The mixture A₄B₄C in a one-dimensional trap, with contact forces

Four bosons A of mass 3, four bosons B of mass 1 and one particle C of mass 4 move in ℝ, each with p²/2m + ½mx² (ħ = ω = 1). A pair at distance r has V = 0.25δ(r) for AA, V = 0.5δ(r) for AB, V = −0.25δ(r) for AC, V = 0.25δ(r) for BB and V = −0.25δ(r) for BC. E is the ground-state energy.

Bounds, including those on the pairs' levels, are rounded outwards (lower ones down, upper ones up). The gap and percentages come from the printed numbers.

The total mass is 12 + 4 + 4 = 20. Post's identity makes H − 1/2 a sum of pair terms ½wp² + ½kr² + V, with k = mm′/20 and w = (m + m′)²/(20mm′). For gδ(r) the lowest level is η√(wk), where 2Γ(¾ − η/2)/Γ(¼ − η/2) = −γ and γ = g/(w³k)^¼.
pair | number | k | w | √(wk) | γ | η | level ≥
AA | 6 | 9/20 | 1/5 | 0.3000 | 1.0206 | 0.8981 | 0.2694
AB | 16 | 3/20 | 4/15 | 0.2000 | 2.165 | 1.1054 | 0.2210
AC | 4 | 3/5 | 49/240 | 0.3500 | −0.9352 | −0.2678 | −0.0938
BB | 6 | 1/20 | 1/5 | 0.1000 | 1.7678 | 1.0498 | 0.1049
BC | 4 | 1/5 | 5/16 | 0.25000 | −0.89443 | −0.22241 | −0.0557
So E ≥ 0.5 + 6 × 0.2694 + 16 × 0.2210 − 4 × 0.0938 + 6 × 0.1049 − 4 × 0.0557 = 5.6838.

The internal kinetic energy of A₄ and B₄ can be reshared, since any normalized mix of pᵢ − P/N, pⱼ − P′/N′ and two species' relative momentum is conjugate to r, with P and P′ their total momenta. A share s from N bosons of total mass M gives like pairs w = 4s/M, and n unlike pairs √w = Σ√(s(N − 1)²/Mn) + √((M + M′)²/20MM′n). A gives 0.39 (was 3/5) to AA, 0.21 (was 1/5) to AB and 0.4 (was 1/5) to AC; B gives 0.51 (was 3/5) to AB, 0.16 (was 1/5) to BB and 0.33 (was 1/5) to BC (40 ms to optimize).
pair | w, rounded down | √(wk) | γ | η | level ≥
AA | 0.39 × 1/3 ≥ 0.13000 | 0.2419 | 1.4099 | 0.9865 | 0.2386
AB | [√(0.21 × 3/64) + √(0.51 × 9/64) + √(1/60)]² ≥ 0.24613 | 0.1921 | 2.2992 | 1.1215 | 0.2154
AC | [√(0.4 × 3/16) + √(1/15)]² ≥ 0.28308 | 0.4121 | −0.73193 | −0.0538 | −0.0222
BB | 0.16 × 1 ≥ 0.16000 | 0.08944 | 2.090 | 1.0959 | 0.0980
BC | [√(0.33 × 9/16) + √(1/20)]² ≥ 0.42830 | 0.29268 | −0.7061 | −0.02868 | −0.0084
Now E ≥ 0.5 + 6 × 0.2386 + 16 × 0.2154 − 4 × 0.0222 + 6 × 0.0980 − 4 × 0.0084 = 5.8436.

From above take exp(−½Σar²), with a = 0.29 for AA, 0.053 for AB, 0.87 for AC, 0.027 for BB and 0.23 for BC. A pair has ⟨r²⟩ = (1/2)R and ⟨δ⟩ = 1/√(πR), where R is its resistance in a network of conductances a. Modes within A have stiffness 4 × 0.29 + 4 × 0.053 + 1 × 0.87 = 2.242 and within B have stiffness 4 × 0.053 + 4 × 0.027 + 1 × 0.23 = 0.55. Energies are rounded up.
pair | R | (1/4)a(1/m + 1/m′) | (1/4)kR | ⟨V⟩ | all such pairs
AA | 2/2.242 ≈ 0.8921 | 0.0484 | 0.1004 | 0.1494 | 1.7892
AB | (3/4)/2.242 + (3/4)/0.55 + 1/1.576 ≈ 2.333 | 0.0177 | 0.0875 | 0.1847 | 4.6384
AC | (3/4)/2.242 + 1/3.9213 ≈ 0.58954 | 0.1269 | 0.0885 | −0.1836 | 0.1272
BB | 2/0.55 ≈ 3.636 | 0.0135 | 0.0455 | 0.0740 | 0.7980
BC | (3/4)/0.55 + 1/1.602 ≈ 1.988 | 0.0719 | 0.0994 | −0.1000 | 0.2852
With the centre of mass, E ≤ 8.1380.

So 5.8436 ≤ E ≤ 8.1380. The gap 2.2944 is 42% of the trial state's Σ|⟨V⟩| = 5.43, and resharing closed 7% of Post's. Gaussians of the unrounded widths overshoot the reshared levels by totals of 0.2858 for AA, 1.3308 for AB, 0.1886 for AC, 0.1950 for BB and 0.2466 for BC, leaving 0.0476 for the trial state's extra kinetic energy and rounding. Repulsion wins, as E is above the free 4.5.

Changing only AB gives:
V for AB | A's share to AB | Post | reshared | upper
−0.5δ(r) | 0.656 | −5.193 | −3.286 | 0.236
0.25δ(r) | 0.14 | 5.071 | 5.282 | 6.573
δ(r) | 0.29 | 6.208 | 6.371 | 10.838